9 repelling beads joined by 8 springs into a tree

Classical beads a to i move in a plane. Each of the springs ab, bc, bg, bh, bi, cd, cf, de has the energy r²/2, and each of the 36 pairs of beads adds 1/r, r being their distance. Springs can cross. Enclose the lowest energy E₀.

Bounds are rounded outwards (lower ones down, upper ones up), the best c down, and energies in other dimensions up. Unless stated otherwise, gaps come from the printed bounds, and shares of the gap are rounded so that they add up.

For any w > 0, 1/r ≥ m(w) − wr²/2 with m = (3/2)w^(1/3), and equality at w = 1/r³. Giving each pair a weight w leaves Σ m(w) plus a quadratic form in the positions, with the matrix Ω = L − L(w), where L is the springs' graph Laplacian and L(w) that of the weights. So Ω ⪰ 0 proves E₀ ≥ Σ m(w).

Equal weights. The degrees are 1, 5, 3, 2, 1, 1, 1, 1, 1, and det(λ − L) = λ(λ − 1)³(λ² − 4λ + 1)(λ³ − 9λ² + 19λ − 9). Its lowest nonzero root, 0.26795, must cover the eigenvalue 9w of L(w), so w = 0.02977 (rounded down) and E₀ ≥ 16.73.

Paths. There are 8, 14, 10, 4 pairs at graph distances D = 1, 2, 3, 4. Try w = c/D³. By Cauchy–Schwarz a pair's r² is at most D times the sum of r² along a shortest path, so it loads each spring there by c/D², shared equally among such paths. The loads, divided by c, are
bc: 1 + 6/4 + 9/9 + 4/16 = 3.75
cd: 1 + 3/4 + 6/9 + 4/16 = 2.6667
ab bg bh bi: 1 + 4/4 + 2/9 + 1/16 = 2.2847
cf: 1 + 2/4 + 5/9 = 2.0556
de: 1 + 1/4 + 2/9 + 4/16 = 1.7222
Loads up to 1 keep Ω ⪰ 0, so c ≈ 0.2667. The unrounded c gives m ≈ 0.9655, 0.4827, 0.3218, 0.2414 and E₀ ≥ 18.66. Testing Ω directly allows c = 0.3914, for 21.21.

Free weights. E is convex in the Gram matrix of the beads, so its minimum in 8 dimensions is easy to find, and its unrounded distances give the best w, here rounded down.
pairs | D | r | w | m | r in 2D
ab bg bh bi | 1 | 1.344 | 0.411 | 1.1152 | 1.28–1.41
bc | 1 | 1.806 | 0.169 | 0.8293 | 1.88
cd | 1 | 1.460 | 0.321 | 1.0271 | 1.47
cf | 1 | 1.241 | 0.523 | 1.2085 | 1.24
de | 1 | 1.177 | 0.613 | 1.2742 | 1.18
ac cg ch ci | 2 | 2.634 | 0.0547 | 0.5694 | 2.11–3.17
ag ah ai gh gi hi | 2 | 2.025 | 0.12 | 0.7399 | 1.47–2.55
bd | 2 | 3.105 | 0.0333 | 0.4826 | 3.21
bf | 2 | 2.674 | 0.0523 | 0.5610 | 2.79
ce | 2 | 2.636 | 0.0545 | 0.5687 | 2.65
df | 2 | 1.991 | 0.126 | 0.7520 | 1.92
ad dg dh di | 3 | 3.814 | 0.018 | 0.3931 | 2.93–4.58
af fg fh fi | 3 | 3.391 | 0.0256 | 0.4421 | 2.45–4.17
be | 3 | 4.244 | 0.013 | 0.3527 | 4.36
ef | 3 | 2.980 | 0.0377 | 0.5030 | 2.89
ae eg eh ei | 4 | 4.892 | 0.00854 | 0.3066 | 3.92–5.74
Ω has the diagonal 0.122, 3.088, 1.714, 0.835, 0.248, 0.159, 0.122, 0.122, 0.122, and exact elimination finds only the positive pivots 0.122, 0.249, 0.394, 0.342, 0.0008, 0.0007, 0.001, 0.001. So E₀ ≥ 23.30. Weights of 14 digits (<0.01 s) give 23.31, and with the best of 150 descents in 2D,
23.31 ≤ E₀ ≤ 23.87.

Relative to the upper bound, the gap is 30% with equal weights, 22% with paths, 11% with the best c and 2.3% with free weights. The relaxed optimum spans 5 dimensions (numerically), with Σx² = 26.7, 3.01, 2.05, 2.05, 2.05 along its principal axes. The trial has Σx² = 30.3, 7.05. Of the gap, from unrounded values, 0.2% is the quadratic form Ω, and the tangents lose 99.8%, led by the rows of ag (55.3%), ac (16.4%) and af (12.7%). The best energies found in 1D (27.72) and in 3D (23.46) obey the same bound.